Anticommuting sets for the transverse-field Ising model on a triangle

Each site has a spin ½ with Pauli matrices X, Y, Z, and a string is a product of these. Enclose the lowest eigenvalue E₀ of
  (a) H = −3Z₁Z₂ − 3Z₁Z₃ − 3Z₂Z₃ − 2X₁ − 2X₂ − 2X₃
  (b) H = Z₁Z₂ + Z₁Z₃ + Z₂Z₃ − X₁ − X₂ − X₃
  (c) H = −3Z₁Z₂ − 3Z₁Z₃ + 3Z₂Z₃ − 3X₁ − 5X₂ − 5X₃
  (d) H = −Z₁Z₂ − 3Z₁Z₃ − 3Z₂Z₃ − 3X₁ − 3X₂ − 2X₃

Bounds are rounded outwards (lower ones down, upper ones up). Percentages come from the rounded numbers as printed.

(a) Giving each term its own lowest eigenvalue, E₀ ≥ −15. These terms anticommute:
  Z₁Z₂ with X₁, X₂
  Z₁Z₃ with X₁, X₃
  Z₂Z₃ with X₂, X₃
A sum Σ aP of mutually anticommuting strings squares to Σ a², so it is at least −√(Σ a²). Splitting the terms into such groups,
  −2X₁ − 3Z₁Z₂ ≥ −√(4 + 9) = −√13
  −2X₂ − 3Z₂Z₃ ≥ −√(4 + 9) = −√13
  −2X₃ − 3Z₁Z₃ ≥ −√(4 + 9) = −√13
and E₀ ≥ −3√13 ≥ −10.8167.

For an upper bound, take the state (unnormalized, with Z = 1 on ↑):
  5|↑↑↑⟩ + |↑↑↓⟩ + |↑↓↑⟩ + |↑↓↓⟩ + |↓↑↑⟩ + |↓↑↓⟩ + |↓↓↑⟩ + 5|↓↓↓⟩ on sites 1, 2 and 3, with ⟨X₁⟩ = ⟨X₂⟩ = ⟨X₃⟩ = 3/7, ⟨Z₁Z₂⟩ = ⟨Z₁Z₃⟩ = ⟨Z₂Z₃⟩ = 6/7
This gives ⟨H⟩ = −3·(6/7) − 3·(6/7) − 3·(6/7) − 2·(3/7) − 2·(3/7) − 2·(3/7) = −72/7 ≤ −10.2857.

Hence −10.8167 ≤ E₀ ≤ −10.2857, a gap of 5.2% of the trial energy's depth below the spectrum's mean (at 0). Numerically (uncertified) E₀ ≈ −10.2915, so the lower bound has 99% of the slack.

(b) Term by term, E₀ ≥ −6. Grouping the terms,
  −X₁ + Z₁Z₂ ≥ −√(1 + 1) = −√2
  −X₂ + Z₂Z₃ ≥ −√(1 + 1) = −√2
  −X₃ + Z₁Z₃ ≥ −√(1 + 1) = −√2
and E₀ ≥ −3√2 ≥ −4.2427.

For an upper bound, take the state:
  |↑↑↑⟩ + 2|↑↑↓⟩ + 2|↑↓↑⟩ + 2|↑↓↓⟩ + 2|↓↑↑⟩ + 2|↓↑↓⟩ + 2|↓↓↑⟩ + |↓↓↓⟩ on sites 1, 2 and 3, with ⟨X₁⟩ = ⟨X₂⟩ = ⟨X₃⟩ = 12/13, ⟨Z₁Z₂⟩ = ⟨Z₁Z₃⟩ = ⟨Z₂Z₃⟩ = −3/13
This gives ⟨H⟩ = −3/13 − 3/13 − 3/13 − 12/13 − 12/13 − 12/13 = −45/13 ≤ −3.4615.

Hence −4.2427 ≤ E₀ ≤ −3.4615, a gap of 23% of the trial energy's depth below the spectrum's mean (at 0). Numerically E₀ ≈ −3.4641, so the lower bound has over 99% of the slack.

(c) Term by term, E₀ ≥ −22. Grouping the terms,
  −3X₁ − 3Z₁Z₂ ≥ −√(9 + 9) = −3√2
  −5X₂ + 3Z₂Z₃ ≥ −√(25 + 9) = −√34
  −5X₃ − 3Z₁Z₃ ≥ −√(25 + 9) = −√34
and E₀ ≥ −3√2 − 2√34 ≥ −15.9046.

Putting a = ⟨P⟩ gives Σ⟨P⟩² ≤ 1 on any such set. These inequalities can be added with weights, even where the sets overlap. The weighted sets
  4 × {Z₁Z₂, X₁}
  2 × {Z₁Z₂, X₂}
  6 × {Z₁Z₃, X₃}
  5 × {Z₂Z₃, X₂}
  1 × {Z₂Z₃, X₃}
add up to 6⟨Z₁Z₂⟩² + 6⟨Z₁Z₃⟩² + 6⟨Z₂Z₃⟩² + 4⟨X₁⟩² + 7⟨X₂⟩² + 7⟨X₃⟩² ≤ 18. By Cauchy–Schwarz, with each squared coupling divided by its coefficient in that sum,
  ⟨H⟩² ≤ 18·(9/6 + 9/6 + 9/6 + 9/4 + 25/7 + 25/7) = 3501/14,
so E₀ ≥ −15.8137.

For an upper bound, take the state:
  2|↑↑↑⟩ + 2|↑↑↓⟩ + 2|↑↓↑⟩ + |↑↓↓⟩ + |↓↑↑⟩ + 2|↓↑↓⟩ + 2|↓↓↑⟩ + 2|↓↓↓⟩ on sites 1, 2 and 3, with ⟨X₁⟩ = ⟨X₂⟩ = ⟨X₃⟩ = 12/13, ⟨Z₁Z₂⟩ = ⟨Z₁Z₃⟩ = 3/13, ⟨Z₂Z₃⟩ = −3/13
This gives ⟨H⟩ = −3·(3/13) − 3·(3/13) + 3·(−3/13) − 3·(12/13) − 5·(12/13) − 5·(12/13) = −183/13 ≤ −14.0769.

Hence −15.8137 ≤ E₀ ≤ −14.0769, a gap of 12% of the trial energy's depth below the spectrum's mean (at 0). Numerically E₀ ≈ −14.1141, so the lower bound has 98% of the slack. In the numerical ground state the sets have Σ⟨P⟩² ≈ 0.92, 0.95, 0.95, 0.92, 0.92. Equality in the bound would need, among other things, ⟨Z₂Z₃⟩ ≈ −0.57, ⟨Z₁Z₂⟩ ≈ 0.57 and ⟨Z₁Z₃⟩ ≈ 0.57, where that state has −0.16, 0.23 and 0.23.

(d) Term by term, E₀ ≥ −15. Grouping the terms,
  −3X₁ − Z₁Z₂ ≥ −√(9 + 1) = −√10
  −3X₂ − 3Z₂Z₃ ≥ −√(9 + 9) = −3√2
  −2X₃ − 3Z₁Z₃ ≥ −√(4 + 9) = −√13
and E₀ ≥ −3√2 − √10 − √13 ≥ −11.0105.

The weighted sets
  2 × {Z₁Z₂, X₁}
  4 × {Z₁Z₃, X₁}
  3 × {Z₁Z₃, X₃}
  6 × {Z₂Z₃, X₂}
  1 × {Z₂Z₃, X₃}
add up to 2⟨Z₁Z₂⟩² + 7⟨Z₁Z₃⟩² + 7⟨Z₂Z₃⟩² + 6⟨X₁⟩² + 6⟨X₂⟩² + 4⟨X₃⟩² ≤ 16. By Cauchy–Schwarz,
  ⟨H⟩² ≤ 16·(1/2 + 9/7 + 9/7 + 9/6 + 9/6 + 4/4) = 792/7,
so E₀ ≥ −10.6369.

For an upper bound, take the state:
  7|↑↑↑⟩ + 2|↑↑↓⟩ + 3|↑↓↑⟩ + 3|↑↓↓⟩ + 3|↓↑↑⟩ + 3|↓↑↓⟩ + 2|↓↓↑⟩ + 7|↓↓↓⟩ on sites 1, 2 and 3, with ⟨X₁⟩ = ⟨X₂⟩ = 54/71, ⟨X₃⟩ = 46/71, ⟨Z₁Z₂⟩ = 35/71, ⟨Z₁Z₃⟩ = ⟨Z₂Z₃⟩ = 45/71
This gives ⟨H⟩ = −35/71 − 3·(45/71) − 3·(45/71) − 3·(54/71) − 3·(54/71) − 2·(46/71) = −721/71 ≤ −10.1549.

Hence −10.6369 ≤ E₀ ≤ −10.1549, a gap of 4.7% of the trial energy's depth below the spectrum's mean (at 0). Numerically E₀ ≈ −10.1576, so the lower bound has over 99% of the slack. In the ground state the sets have Σ⟨P⟩² ≈ 0.83, 0.97, 0.83, 0.97, 0.83. Equality in the bound would need, among other things, ⟨Z₁Z₂⟩ ≈ 0.75, ⟨X₃⟩ ≈ 0.75 and ⟨Z₁Z₃⟩ ≈ 0.64, where that state has 0.50, 0.66 and 0.63.